Relaxation rate of a birth–death process with cooperatively repressed production

A count n = 0, 1, 2, … rises by one at rate b(n) = 0.5n(n − 1) + 50/(n² + 4) (pairwise autocatalysis + cooperatively repressed production) and falls by one at rate d(n) = n(n + 1) + 16 min(n, 1) (recombination with an excess partner + service). Bound the generator's gap Δ, with no cut-off on n.

Bounds are rounded outwards (lower ones down, upper ones up). Percentages come from the printed bounds.

For any observable f, the differences f(n+1) − f(n) decay under a tridiagonal matrix whose row n is −d(n), a(n) = b(n) + d(n+1), −b(n+1). Constants drop out, so its lowest level is Δ. A positive trial vector with successive ratios v(n) gives Chen's Barta-type bound Δ ≥ inf κ(n), κ = a(n) − d(n)/v(n−1) − b(n+1)v(n).
With v = 1, κ = (n⁵ + 4n⁴ + 13n³ + 26n² + 136n + 90)/[(n² + 2n + 5)(n² + 4)] for n ≥ 1, and runs 20.5, 6.75, 333/52, 165/26, 393/58, 7.47, …. Its least value is at n = 3, so Δ ≥ 165/26.
With v = 3/2, κ = (n⁶ + 15n⁵ + 123n⁴ + 301n³ + 616n² + 2164n + 1160)/[12(n² + 2n + 5)(n² + 4)] for n ≥ 1, and runs 15.5, 9.125, 10.3, 11.4, 749/58, 14.7, …. Its least value is at n = 1, so Δ ≥ 73/8.

From π(n+1)/π(n) = b(n)/d(n+1), the equilibrium π runs 0.4737, 0.3290, 0.1495, 0.0387, 0.0074, …, with median 1. Hardy's inequality gives Δ ≥ 1/(4B), where B is the largest product of a tail's probability and the resistance Σ1/(πb) between it and the median. From the unrounded π, the largest on each side are 1/b(0) = 2/25 for n = 0 and 0.197 × 0.304 for n ≥ 2. So Δ ≥ 1/(4 × 0.08) ≥ 3.12.

To force κ ≥ x, take p(n) = b(n+1)v(n) from the pivots p(n) = a(n) − x − b(n)d(n)/p(n−1):
n | b | d | a | p at x = 11.5, rounded down | at 11.6, up
0 | 12.5 | 0 | 30.5 | 19 | 18.9
1 | 10 | 18 | 32 | 11 | 10.9
2 | 7.25 | 22 | 35.25 | 9.25 | 9.02
3 | 89/13 | 28 | 557/13 | 10.6 | 10
4 | 8.5 | 36 | 54.5 | 14.1 | 12.3
5 | 340/29 | 46 | 2022/29 | – | 14.3
6 | 16.25 | 58 | 88.25 | – | 10.8
7 | 1163/53 | 72 | 5827/53 | – | −47.9
As p(4) ≥ (6/5)b(5), continue with v = 6/5. Then κ(5 + j) − 11.5 ≥ (2j⁶ + 96j⁵ + 1527j⁴ + 11434j³ + 41861j² + 64060j + 13600)/[30(j² + 10j + 29)(j² + 12j + 40)] ≥ 0, so Δ ≥ 11.5. The pivot −47.9 shows that a finite block has a level at or below 11.6, so Δ ≤ 11.6.

The same two tests, with x optimized:
pivots kept | tail v | Δ ≥ | Δ ≤ | width over the best upper bound | seconds
2 | 5/3 | 10.63 | 17.9 | 63% | 0.1
4 | 13/10 | 11.453 | 12.41 | 8.3% | 0.08
6 | 10/9 | 11.5431 | 11.70 | 1.4% | 0.09
9 | 51/50 | 11.5504 | 11.562 | 0.10% | 0.09
11 | 1 | 11.5508 | 11.5528 | 0.017% | 0.09
13 | 1 | 11.5508 | 11.5513 | 0.0043% | 0.1
15 | 1 | 11.5508 | 11.5510 | 0.0017% | 0.1

So 11.5508 ≤ Δ ≤ 11.5510, a width of 0.0017% of the upper bound. Hardy reaches 27% of that bound, and v = 3/2 reaches 79%. The test function n has ⟨b⟩/Var n ≈ 10.6/0.829, about 1.11 times that bound (uncertified).